Which of these steps are valid? Checking proposed lower bounds for the ²S energy of Te⁴⁵⁺

In Te⁴⁵⁺, N = 7 electrons move around a fixed nucleus of charge Z = 52. In atomic units their nonrelativistic Hamiltonian is H = Σ h_i + Σ 1/r_ij, with h = −½∇² − Z/r and the second sum over the 21 pairs. We bound E, the lowest energy with total spin S = 1/2, orbital angular momentum L = 0 and even parity, in the continuum and not just in a basis set. H conserves those and the z components of S and L, so we fix them all. States and levels of H always mean those of this sector. Working is shown rounded, but the final bounds have been verified in interval arithmetic from the exact integrals. Bounds on E are rounded outwards, and other bounds may be too. Some working uses unrounded values, so its last digits may not match, and a number printed as zero may only be small.

Shells and pairs
The levels of h are −Z²/2n², which is −1352 for the K shell (1s) and −338 for the L shell (2s and 2p). Call everything orthogonal to them external, or X. There h ≥ −Z²/18 = −150.2. The lowest occupation of the shells is K²L⁵, with a one-electron energy of −(13/8)Z² = −4394. Its only ²S term comes from the configuration 1s² 2s 2p⁴. Call it Φ. Here are the hydrogenic pair states, with the mean number of pairs that Φ has in each.
pair | number | ⟨r₁₂⟩ | ⟨1/r₁₂⟩
1s² ¹S | 1 | 0.04207 | 32.50
1s2s ¹S | 1/2 | 0.1187 | 12.05
1s2s ³S | 3/2 | 0.1204 | 9.772
1s2p ¹P° | 2 | 0.09824 | 13.51
1s2p ³P° | 6 | 0.1035 | 11.74
2s² ¹S | 0 | 0.1628 | 7.820
2s2p ¹P° | 1 | 0.1294 | 9.953
2s2p ³P° | 3 | 0.1713 | 6.906
2p² ¹S | 4/3 | 0.1314 | 11.27
2p² ³P | 3 | 0.1388 | 8.531
2p² ¹D | 5/3 | 0.1358 | 9.628
The pairs 2s² ¹S and 2p² ¹S have the same symmetry. The element between them is 0.03630 for r₁₂.

The upper bound
Summed over the pairs, the repulsion is 32.50 + (1/2)·12.05 + (3/2)·9.772 + 2·13.51 + 6·11.74 + 9.953 + 3·6.906 + (4/3)·11.27 + 3·8.531 + (5/3)·9.628 = 238.0, so the hydrogenic state has the energy −4156.0. With Z − q in place of Z in its orbitals, it has −(13/8)(Z² − q²) + 4.577(Z − q). That is least at q = 1.41, and gives E ≤ −4159.2. Hydrogenic orbitals with the separate charges 51.6 for 1s, 50.2 for 2s and 49 for 2p, made orthogonal in order of n, give E ≤ −4161.4.

A valid lower bound to start from
Bazley's inequality says that 1/r₁₂ ≥ Π(Π r₁₂ Π)⁻¹Π for any projector Π on pair states. For each pair we may choose Π according to where the other electrons are, since that commutes with everything that acts on the pair. Take Π to project on the KK, KL or LL pair states, whichever makes the number of K electrons 2. The resulting Hamiltonian conserves the occupation of the shells. With two K electrons, each pair within the K and L shells keeps a repulsion of 1/⟨r₁₂⟩. The exception is 2s² ¹S with 2p² ¹S, whose 2 × 2 matrix has to be inverted. That gives them 6.546 and 8.111, with −1.809 between them. All other pairs keep nothing.

Φ keeps a repulsion of 23.77 + (1/2)·8.427 + (3/2)·8.305 + 2·10.18 + 6·9.663 + 7.731 + 3·5.839 + (4/3)·8.111 + 3·7.203 + (5/3)·7.361 = 188.7, which gives an energy of −4205.3. Each other occupation that occurs in the sector has a floor under its energy.
occupation | one-electron energy ≥ | lowest term | repulsion kept | floor
K²L⁴X | −4206.2 | 1s² 2s² 2p² with 1s² 2p⁴ ³P | 135.2 | −4071.0
K²L³X² | −4018.4 | 1s² 2s² 2p with 1s² 2p³ ²P° | 95.6 | −3922.8
Of the remaining occupations that symmetry doesn't rule out, K²L²X³ has the lowest floor, −3767.4.
So −4205.3 ≤ E ≤ −4161.4. Here, as exercises, are some proposals for other steps that a proof might take. We set them knowing the answers, and any of them may be wrong on purpose. An operator inequality has to hold in every state, so one test function can refute it, but only an argument can confirm it.

Proposal 1
Give both ψ = 1s2p ³P° and the excited pair ψ′ = 1s3p ³P° some repulsion, with 1/r₁₂ ≥ 8.61|ψ⟩⟨ψ| + 3.7|ψ′⟩⟨ψ′|.
Check: The mean distances are 0.1035 and 0.2430, whose inverses are 9.66 and 4.11, so each term would be valid alone. But the two states have the same symmetry, and r₁₂ has an element of size 0.0317 between them. The sum is valid exactly if the 2 × 2 matrix of r₁₂ is at most diag(1/8.61, 1/3.7). The diagonal margins are 0.0127 and 0.0273, and their geometric mean, 0.0186, has to be at least that element. So the step is false. The second coefficient would have to come down to 1/(0.2430 + 0.0317²/0.0127) = 3.10.

Proposal 2
Use Onsager's inequality, Σ 1/r_ij ≥ Σ (w∗σ)(r_i) − ½∫σ(w∗σ) − Nw(0)/2 for any charge σ, with w(r) = (1 − r/0.176)/0.044 for r < 0.176, and 0 beyond.
Check: This w is at most 1/r. The argument also needs the w-energy of the electrons minus σ to be nonnegative, so the Fourier transform of w must be nonnegative. Its transform is a positive multiple of (2 − 2 cos u − u sin u)/u⁴, where u = 0.176k. That is negative at k = 43, so the argument is false.

Proposal 3
Bound the repulsion from above by the kinetic energy, so as to control a term of the wrong sign. For singlet pairs such as 2p² ¹D, use 1/r₁₂ ≤ 0.031(−½∇₁² − ½∇₂²) + 12.
Check: In that state the two sides are 9.63 and 33.0. The pair's kinetic energy is that of its centre of mass, which can be as small as we like, plus −∇² in the relative position. A singlet's relative motion has even angular momentum, at least l = 0. So we need the lowest such level of the hydrogenic operator −0.031∇² − 1/r, which is −1/(4·0.031) = −8.06, to be at least −12. The step is valid.

Proposal 4
Turn a pair term into a one-electron term. If there are n 2p electrons, the number of pairs among them is at least 2.5n − 4.5.
Check: There are n(n − 1)/2 pairs. In Φ that is 6, against 5.5. Completing the square for any real n would need the constant 3²/2 = 4.5. But n is a whole number, and 2.5n − n(n − 1)/2 is then at most 4.5, which it reaches at n = 3. So the step is valid.

Proposal 5
Let each K electron screen the others like a point charge of 1. That is, for a pair with exactly one electron in the 1s orbital, take the mean of 1/r₁₂ to be at least the other electron's mean of 1/r.
Check: An L electron has ⟨1/r⟩ = Z/4. So the KL pairs of Φ would need a repulsion of at least 130, and have (1/2)·12.05 + (3/2)·9.772 + 2·13.51 + 6·11.74 = 118. So the step is false, even in Φ. No positive charge would do, since an electron close to the nucleus has any large 1/r, while the potential of the 1s cloud never exceeds 52.

Proposal 6
Use the screened 2p orbitals of charge 49, with projector p, in place of the hydrogenic ones. For l = 1, bound the one-electron operator by h ≥ −338.33p − 190(1 − p).
Check: In the screened orbital itself ⟨h⟩ = −336.88, so no harm shows there. But h couples it to other orbitals. Its squared overlap with the true 2p is [4·49·52/101²]⁵ = 0.99560. In the true orbital the left side is −338.00, and the right side is −338.33·0.99560 − 190·0.00440 = −337.68. So the step is false. To find a valid coefficient, note that h + 190 has one negative level with l = 1, and that the next level of h is −150.2. So the mean of its inverse in the screened orbital is at most G = −0.99560/148.0 + 0.00440/39.8 = −0.006616. Since that is negative, h + 190 ≥ p/G. Any coefficient of p up to −190 + 1/G = −341.15 is therefore valid.

Proposal 7
Use Temple's inequality, E ≥ μ − σ²/(β − μ), where μ and σ² are the mean and variance of H in Φ. For the second level β, take the one-electron energy of K²L⁴X.
Check: Here μ = −4156.0 and σ² = 2970. With β = −4206.2, the formula gives −4096.9. The inequality needs β to be above μ, and no higher than the true second level. The second condition holds, since the repulsion is positive. But the first fails, and the result is above our upper bound, so the step is false. A better β is available. What we have proved is that H is at least −4071.1 on the sector's states orthogonal to Φ, so by the min-max principle its second level is at least that. With that β, Temple's inequality gives E ≥ −4191.0.

Proposal 8
Suppose that an outer electron feels the screening potential 4.2/(r + 0.014). Make its levels exactly solvable, with 4.2/(r + 0.014) ≥ 1.7/r − 0.0024/r².
Check: Multiplied by r²(r + 0.014), this says that 2.50r² − 0.0214r + 0.0000336 ≥ 0. That needs 0.0214 to be at most 2√(2.50·0.0000336) = 0.0183. So the step is false. At r = 0.00428 the two sides are 230 and 266.